Charge transfer with three strictly correlated electrons on 11 sites of a triangular lattice

A finite lattice model has three electrons, at most one per site. Along two unit vectors at 60°, the sites are A (4,0), B (4,1), C (3,2), D (4,2), E (3,3), F (4,3), G (0,4), H (1,4), J (2,4), K (3,4), L (2,5):

      A
       B
      C D
       E F
  G H J K
       L

The softened Coulomb pair energy 120/√(r² + 1) is rounded to w = 85, 60, 54, 42, 38, 33, 32, 29, 27 at squared distances r² = 1, 3, 4, 7, 9, 12, 13, 16, 19. For 0 ≤ x ≤ 0.4 the mean occupations are ρ = A 0.4, B 0.15, C 0.05 + x, D 0.15, E 0.4, F 0.35, G 0.15 + x, H 0.4 − x, J 0.45 − x, K 0.5 − x, L x. A plan is a mixture of configurations (lists of occupied sites) with these means, and V(x) is the least mean repulsion of any plan.

The pair energies are
   B  C  D  E  F  G  H  J  K  L
A 85 60 54 42 38 29 32 33 32 27
B    85 85 60 54 32 38 42 42 33
C       85 85 60 42 54 60 54 42
D          85 85 33 42 54 60 42
E             85 42 60 85 85 60
F                32 42 60 85 54
G                   85 54 38 42
H                      85 54 60
J                         85 85
K                            85

Lower bounds. For a potential u on the sites, let c be the least of repulsion minus summed u over the 165 configurations. Averaging over a plan gives V(x) ≥ c + Σ u_i ρ_i(x), a line of slope u_C + u_G + u_L − u_H − u_J − u_K. Each u below is optimal at the stated x, and a configuration that attains c is in brackets.
1. At x = 0, u = (0, 21, 49, 43, 86, 57, 15, 49, 79, 69, 48) has c = 160 − 165 = −5 (AEJ) and Σuρ = 158.3 − 85x, so V ≥ 153.3 − 85x.
2. At x = 0.4, u = (12, 36, 58, 55, 61, 39, 0, 22, 37, 39, 19) has c = 146 − 109 = 37 (ACK) and Σuρ = 104.35 − 21x, so V ≥ 141.35 − 21x.
3. Lines 1 and 2 cross at x ≈ 0.19, where u = (0, 24, 49, 46, 77, 50, 14, 39, 63, 53, 34) has c = 134 − 116 = 18 (AEH) and Σuρ = 133.8 − 58x, so V ≥ 151.8 − 58x.
4. Lines 1 and 3 cross at x ≈ 0.06, where u = (0, 23, 49, 45, 80, 51, 15, 41, 67, 57, 36) has c = 134 − 121 = 13 (AEH) and Σuρ = 139.8 − 65x, so V ≥ 152.8 − 65x.
5. Lines 2 and 3 cross at x ≈ 0.28, where u = (0, 24, 49, 46, 61, 36, 0, 22, 46, 36, 19) has c = 141 − 92 = 49 (ADJ) and Σuρ = 97.45 − 36x, so V ≥ 146.45 − 36x.
6. Lines 1 and 4 cross at x ≈ 0.03, where u = (0, 23, 49, 45, 82, 53, 15, 43, 69, 59, 38) has c = 134 − 125 = 9 (AEH) and Σuρ = 144 − 69x, so V ≥ 153 − 69x.
7. Lines 3 and 4 cross at x ≈ 0.14, where u = (0, 24, 49, 46, 79, 50, 14, 39, 65, 55, 34) has c = 134 − 118 = 16 (AEH) and Σuρ = 136.5 − 62x, so V ≥ 152.5 − 62x.
8. Lines 3 and 5 cross at x ≈ 0.24, where u = (0, 24, 49, 46, 76, 49, 5, 29, 53, 51, 24) has c = 134 − 105 = 29 (AEH) and Σuρ = 122.2 − 55x, so V ≥ 151.2 − 55x.
9. Lines 2 and 5 cross at x = 0.34, where u = (12, 36, 58, 55, 67, 45, 0, 22, 43, 45, 19) has c = 146 − 115 = 31 (ACK) and Σuρ = 114.55 − 33x, so V ≥ 145.55 − 33x.
10. Lines 1 and 6 cross at x ≈ 0.02, where u = (0, 21, 49, 43, 82, 53, 15, 45, 71, 61, 40) has c = 134 − 127 = 7 (AEH) and Σuρ = 146.1 − 73x, so V ≥ 153.1 − 73x.

Upper bounds. At both ends, and wherever the highest line changes, a plan attains it:
x = 0: 0.25 AFJ + 0.15 AEJ + 0.15 BHK + 0.15 DHK + 0.15 EGK + 0.05 CFJ + 0.05 EFH + 0.05 EHK costs 0.25·131 + 0.15·160 + 0.15·134 + 0.15·156 + 0.15·165 + 0.05·180 + 0.05·187 + 0.05·199 = 153.3.
Lines 1 and 10, x = 0.2/12 = 1/60: 7/30 AFJ + 1/6 EGK + 0.15 AEJ + 0.15 BHK + 0.15 DHK + 1/15 EFH + 0.05 CFJ + 1/60 AEL + 1/60 CHK costs (7/30)·131 + (1/6)·165 + 0.15·160 + 0.15·134 + 0.15·156 + (1/15)·187 + 0.05·180 + (1/60)·129 + (1/60)·162 = 9113/60.
Lines 10 and 6, x = 0.1/4 = 0.025: 0.225 AFJ + 0.175 EGK + 0.15 BHK + 0.15 DHK + 0.125 AEJ + 0.075 CFJ + 0.05 EFH + 0.025 AEH + 0.025 AEL costs 0.225·131 + 0.175·165 + 0.15·134 + 0.15·156 + 0.125·160 + 0.075·180 + 0.05·187 + 0.025·134 + 0.025·129 = 151.275.
Lines 6 and 4, x = 0.2/4 = 0.05: 0.2 AFJ + 0.15 BHK + 0.15 DHK + 0.15 EGK + 0.1 AEJ + 0.1 CFJ + 0.05 AEH + 0.05 AEL + 0.05 EFG costs 0.2·131 + 0.15·134 + 0.15·156 + 0.15·165 + 0.1·160 + 0.1·180 + 0.05·134 + 0.05·129 + 0.05·159 = 149.55.
Lines 4 and 7, x = 0.3/3 = 0.1: 0.15 AEJ + 0.15 AFJ + 0.15 BHK + 0.15 DHK + 0.15 EFG + 0.1 AEL + 0.1 CGK + 0.05 CFJ costs 0.15·160 + 0.15·131 + 0.15·134 + 0.15·156 + 0.15·159 + 0.1·129 + 0.1·134 + 0.05·180 = 146.3.
Lines 7 and 3, x = 0.7/4 = 0.175: 0.225 AFJ + 0.175 AEL + 0.175 CGK + 0.15 BEH + 0.075 DGK + 0.075 DHK + 0.075 EFG + 0.05 CFJ costs 0.225·131 + 0.175·129 + 0.175·134 + 0.15·158 + 0.075·131 + 0.075·156 + 0.075·159 + 0.05·180 = 141.65.
Lines 3 and 8, x = 0.6/3 = 0.2: 0.2 AEL + 0.2 AFJ + 0.15 BEH + 0.15 CGK + 0.15 DGK + 0.05 CFH + 0.05 CFJ + 0.05 EFG costs 0.2·129 + 0.2·131 + 0.15·158 + 0.15·134 + 0.15·131 + 0.05·156 + 0.05·180 + 0.05·159 = 140.2.
Lines 8 and 5, x = 4.75/19 = 0.25: 0.25 AEL + 0.15 AFJ + 0.15 BEG + 0.15 CFH + 0.15 DGK + 0.1 CGK + 0.05 CFJ costs 0.25·129 + 0.15·131 + 0.15·134 + 0.15·156 + 0.15·131 + 0.1·134 + 0.05·180 = 137.45.
Lines 5 and 9, x = 0.9/3 = 0.3: 0.25 AEL + 0.15 CFG + 0.1 AFJ + 0.1 BEG + 0.1 CFH + 0.1 CGK + 0.1 DGK + 0.05 ADJ + 0.05 BEL costs 0.25·129 + 0.15·134 + 0.1·131 + 0.1·134 + 0.1·156 + 0.1·134 + 0.1·131 + 0.05·141 + 0.05·153 = 135.65.
Lines 9 and 2, x = 4.2/12 = 0.35: 0.3 AEL + 0.3 CFG + 0.1 ADJ + 0.05 BEG + 0.05 BEL + 0.05 BGK + 0.05 CFH + 0.05 CGK + 0.05 DGK costs 0.3·129 + 0.3·134 + 0.1·141 + 0.05·134 + 0.05·153 + 0.05·112 + 0.05·156 + 0.05·134 + 0.05·131 = 134.
x = 0.4: 0.35 CFG + 0.25 AEL + 0.1 ADL + 0.1 BEG + 0.1 CGK + 0.05 ADJ + 0.05 BEL costs 0.35·134 + 0.25·129 + 0.1·123 + 0.1·134 + 0.1·134 + 0.05·141 + 0.05·153 = 132.95.
Mixing neighbouring plans attains it in between, so V is exact throughout. Its greatest sag below its end-to-end chord is 3.13, and relative to that the largest gap was 113% with 2 lines, 28% with 3 or 4, 4.1% with 5 to 7, 3.8% with 8 and 0.80% with 9.

At a kink two potentials are optimal, so their difference stops a combination of counts n from fluctuating:
x | slope | in every optimal plan
1/60 | −85 → −73 | 2n(JKL) + n(EFH) = 3
0.025 | −73 → −69 | n(BD) − n(HJKL) = −1
0.05 | −69 → −65 | n(ABCDG) = 1
0.1 | −65 → −62 | 3n(BD) + 2n(AC) + n(EFG) = 3
0.175 | −62 → −58 | n(EJK) = 1
0.2 | −58 → −55 | 10n(HJL) + 9n(G) + 2n(K) + n(EF) = 11
0.25 | −55 → −36 | 15n(EK) + 13n(F) + 7n(HJ) + 5n(GL) = 20, and also n(EFK) = 1
0.3 | −36 → −33 | n(AB) − n(E) − 3n(GHL) − 4n(J) = −3
0.35 | −33 → −21 | n(EFJK) = 1
For any bias b between −55 and −36, V(x) − bx is least at x = 0.25.